The head of the 2 ← 0 band of ²⁰⁹Bi¹H

For the ³Σ⁻ state of ²⁰⁹Bi¹H, with electron spin ignored, let ρ = r/(1.809 Å) > 0 be the scaled bond length and z = 1 − 1/ρ. At rotational quantum number J, in cm⁻¹,

H_J = 5.136(−d²/dρ² + J(J + 1)/ρ²) + V, V = 155500z² − 74000z³ − 194000z⁴ − 183000z⁵ + 1000000z⁶.

The constant B = 5.136 belongs to the reduced mass 1.003 u. V was fitted to CCSD(T)/def2-TZVPP energies from 1.44 to 2.54 Å (rms error 10 cm⁻¹ about its unrounded minimum) and made to keep a single well outside that range; the rounded numbers define H_J.

Its eigenvalues are E(v, J), v = 0, 1, …. The R branch has lines R(J) = E(2, J + 1) − E(0, J). Find a J at which they stop rising and turn back, and prove it. All claims are about this model, not about experiment.

Bounds, including derived ones, are rounded outwards (lower ones down, upper ones up). Widths come from the rounded bounds, not all of which are printed.

An uncertified grid solution has rotational constants B₀ = 5.0694 and B₂ = 4.7952. With m = J + 1 the lines are then near 3370.93 + 9.8646m − 0.2742m², highest at J ≈ 17.0. The centrifugal term −4Dm³, with D = 5.136²/155500 = 0.000170, moves this to 15.9, and the grid's own lines peak at J = 16. A proof needs opposite signs for

R(16) − R(15) = E(2, 17) − E(2, 16) − E(0, 16) + E(0, 15),
R(17) − R(16) = E(2, 18) − E(2, 17) − E(0, 17) + E(0, 16).

Upper bounds alone decide neither. Sharp lower bounds up to v = 2 need a rough one on v = 3. Sturm's theorem gives V ≥ 106400(z + 0.001)² − 1 on z < 1. This Kratzer potential has the exact levels 106400·1.001²·(1 − g/n²) − 1, with g = 106400/5.136 = 20716.5109 and n = v + ½ + √(g + (J + ½)²). Hence E(3, 15) ≥ 6138 (n = 148.264502), E(3, 16) ≥ 6287 (n = 148.374984), E(3, 17) ≥ 6446 (n = 148.492279) and E(3, 18) ≥ 6613 (n = 148.616370).

At J = 17, the 3 functions ρ^(168.9 + k) exp(−163ρ), k = 0, 1, 2, have Ritz values θ = 2420.23, 4098.77, 5709.23, rounded up. The residuals (H − θᵢ)φᵢ of the Ritz vectors have the Gram matrix

G ≈ [1102.0, −283.63, −61.892; −283.63, 5053.3, −1525.3; −61.892, −1525.3, 11176].

The distances to 6446 are d = 4025.8, 2347.2, 736.78. Lehmann's lower bounds are the eigenvalues of the matrix form of Temple's formula,

θᵢδᵢⱼ − Gᵢⱼ/√(dᵢdⱼ) ≈ [2419.95, 0.09, 0.04; 0.09, 4096.61, 1.16; 0.04, 1.16, 5694.05],

namely E(0, 17) ≥ 2419.95, E(1, 17) ≥ 4096.61 and E(2, 17) ≥ 5694.05.

The table's first two rows take their upper bounds from ρ^168.9 to ρ^170.9, times exp(−163ρ), and each later row adds one power at either end. Widths of enclosures are relative to 2B = 10.272, the spacing of lines near the band's origin. Bounds that are not printed are kept to 6 decimals. Lehmann's times leave out optimizing the Kratzer potential and the exponents.

lower bounds | width of E(0, 17) | width of E(2, 17) | R(16) − R(15) | R(17) − R(16) | time
Kratzer | 1430% | 6090% | [−773, 775] | [−771, 774] | 200 ms
Lehmann, 3 functions | 2.7% | 148% | [−16, 17] | [−17, 16] | 30 ms
Lehmann, 5 functions | 0.0015% | 139% | [−15, 15] | [−15, 14] | 20 ms
Lehmann, 7 functions | 0.00045% | 0.24% | [0.186, 0.228] | [−0.454, −0.391] | 30 ms
Lehmann, 9 functions | 9.7×10⁻⁶% | 0.10% | [0.199, 0.220] | [−0.429, −0.406] | 30 ms
Lehmann, 11 functions | 9.7×10⁻⁶% | 0.00065% | [0.21012, 0.21029] | [−0.41732, −0.41719] | 40 ms

Both signs are first decided with 7 functions. The last row gives

J | E(0, J) | E(2, J + 1) | R(J)
15 | [2091.528769, 2091.528770] | [5547.12999, 5547.13008] | [3455.601220, 3455.601311]
16 | [2250.980135, 2250.980136] | [5706.791570, 5706.791637] | [3455.811434, 3455.811502]
17 | [2420.018762, 2420.018763] | [5875.412950, 5875.412999] | [3455.394187, 3455.394237]

So the R branch of ²⁰⁹Bi¹H turns back at J = 16, about 84.9 cm⁻¹ above the band's origin. The rigid estimate 17.0 is 1 line too late, and the corrected one, 15.9, names the right line.

Gaps and ratios use the printed bounds unless stated. Intermediate decimals and uncertified values are each rounded from full precision, but the formula for the lines and both estimates of J use the printed constants.